A wire network of seven cells at flux 1/10 per square

1 · 2 3 ·
4 5 2 6 7
5 5 5 · ·

Equal digits mark the unit squares of one cell, and thin wires follow the cells' outlines. With f = 1/10 flux quanta per square, bound the lowest eigenvalue λ of (−i d/ds − a)², where a is the vector potential along a wire and junctions are Kirchhoff. In a superconductor, λ sets the Little–Parks shift of Tc.

Bounds are rounded outwards (lower ones down, upper ones up). Percentages come from the printed bounds.

From the picture's lower left corner, the junctions are at A(3, 3), B(0, 2), C(1, 2), D(2, 2), E(3, 2), F(4, 2), G(0, 1), H(3, 1), I(4, 1). A ring of length P whose flux is δ from an integer costs at least (2πδ/P)². Share out each wire's kinetic energy among rings:

cells enclosed | wires | P | flux | level | share | share×level ≥
1 | BC BC′ | 4 | 1/10 | π²/400 | 1/3 | 0.0082
7 | FI FI′ | 4 | 1/10 | π²/400 | 1/2 | 0.0123
1, 4 | BC′ BG CG | 6 | 1/5 | π²/225 | 2/3 | 0.0292
2, 3 | AD AF DH EF EH | 8 | 3/10 | 9π²/1600 | 1/6 | 0.0092
2, 5 | AD AE CD CG EH GH | 12 | 3/5 | π²/225 | 1/6 | 0.0073
2, 6 | AD AE DH EF FI HI | 8 | 3/10 | 9π²/1600 | 1/3 | 0.0185
4, 5 | BC BG CD DH GH | 10 | 1/2 | π²/100 | 1/3 | 0.0328
6, 7 | EF EH FI′ HI | 6 | 1/5 | π²/225 | 1/6 | 0.0073
2, 3, 5 | AD AF CD CG EF EH GH | 14 | 7/10 | 9π²/4900 | 1/6 | 0.0030
2, 3, 6 | AD AF DH FI HI | 8 | 2/5 | π²/100 | 1/6 | 0.0164
3, 6, 7 | AE AF EH FI′ HI | 8 | 3/10 | 9π²/1600 | 1/3 | 0.0185

No wire's shares may exceed 1 in all, and each wire collects share×level from every ring through it. The phase θ is for later.

wire | cells beside it | ℓ | θ = 2πf∫x dy | share used | cost per probability
AD | 2 | 2 | −2π/5 | 1 | 0.0092 + 0.0073 + 0.0185 + 0.0030 + 0.0164 = 0.0544
AE | 2, 3 | 1 | −3π/5 | 5/6 | 0.0073 + 0.0185 + 0.0185 = 0.0443
AF | 3 | 2 | −4π/5 | 5/6 | 0.0092 + 0.0030 + 0.0164 + 0.0185 = 0.0471
BC | 1, 4 | 1 | 0 | 2/3 | 0.0082 + 0.0328 = 0.0410
BC′ | 1 | 3 | −π/5 | 1 | 0.0082 + 0.0292 = 0.0374
BG | 4 | 1 | 0 | 1 | 0.0292 + 0.0328 = 0.0620
CD | 5 | 1 | 0 | 2/3 | 0.0073 + 0.0328 + 0.0030 = 0.0431
CG | 4, 5 | 2 | −π/5 | 1 | 0.0292 + 0.0073 + 0.0030 = 0.0395
DH | 2, 5 | 2 | −2π/5 | 1 | 0.0092 + 0.0185 + 0.0328 + 0.0164 = 0.0769
EF | 3, 6 | 1 | 0 | 5/6 | 0.0092 + 0.0185 + 0.0073 + 0.0030 = 0.0380
EH | 2, 6 | 1 | −3π/5 | 1 | 0.0092 + 0.0073 + 0.0073 + 0.0030 + 0.0185 = 0.0453
FI | 6, 7 | 1 | −4π/5 | 1 | 0.0123 + 0.0185 + 0.0164 = 0.0472
FI′ | 7 | 3 | −π | 1 | 0.0123 + 0.0073 + 0.0185 = 0.0381
GH | 5 | 5 | 3π/5 | 2/3 | 0.0073 + 0.0328 + 0.0030 = 0.0431
HI | 6 | 1 | 0 | 1 | 0.0185 + 0.0073 + 0.0164 + 0.0185 = 0.0607

The cheapest wire bounds the whole, so λ ≥ 0.0374, set by BC′. From above, London's trial state has constant modulus. If its phase winds (0, 0, 0, 0, 1, 0, 0) times around the cells, its loop currents 2πj obey Kirchhoff's equations, with lengths as resistances and winding − flux as the source:

4j₁ − j₄ = −1/10
6j₂ − j₃ − 2j₅ − j₆ = −1/5
−j₂ + 4j₃ − j₆ = −1/10
−j₁ + 4j₄ − 2j₅ = −1/10
−2j₂ − 2j₄ + 10j₅ = 1 − 2/5
−j₂ − j₃ + 4j₆ − j₇ = −1/10
−j₆ + 4j₇ = −1/10

Thus j ≈ (−0.0263516, −0.0327790, −0.0468357, −0.0054064, 0.0523629, −0.0545639, −0.0386410), and Σj×(right side) ≈ 0.055153. Times 4π², over the total length 27, this gives λ ≤ 0.08065. The windings (0, 0, 0, 0, 0, 0, 0) give the next-lowest value, 0.1063.

Solving on each wire gives an exact count. The levels below k² number Σ⌊kℓ/π⌋ plus the negative pivots of the Hermitian matrix with diagonal Σ cot kℓ and off-diagonals −Σexp(iθ)/sin kℓ.

Here every kℓ is below π, so only the pivots count.

k | pivots, A to I | count
0.2737 | 6.84, 8.05, 6.75, 4.28, 8.43, 6.47, 0.416, 5.51, 0.0062 | 0
0.2738 | 6.84, 8.05, 6.75, 4.27, 8.43, 6.47, 0.414, 5.51, −0.00030 | 1

The count gives 0.074911 ≤ λ ≤ 0.074967. The rings reach 50% of that upper bound, and London's exceeds it by 7.6%.

The three methods at this and other fields:

flux f | rings' bound, best shares | λ | London's bound | windings
1/12 | 0.0311 | 0.0668 to 0.0669 | 0.0739 | (0, 0, 0, 0, 0, 0, 0)
1/10 | 0.0379 | 0.074911 to 0.074967 | 0.0807 | (0, 0, 0, 0, 1, 0, 0)
1/6 | 0.0484 | 0.104 to 0.105 | 0.134 | (0, 0, 0, 0, 1, 0, 0)
1/4 | 0.0685 | 0.147 to 0.148 | 0.192 | (0, 1, 0, 0, 1, 0, 0)
1/3 | 0.0403 | 0.192 to 0.193 | 0.336 | (0, 1, 0, 0, 2, 0, 0)
5/12 | 0.0685 | 0.182 to 0.183 | 0.362 | (1, 1, 0, 0, 2, 1, 0)
1/2 | 0.0824 | 0.167 to 0.168 | 0.362 | (0, 1, 0, 1, 2, 1, 0)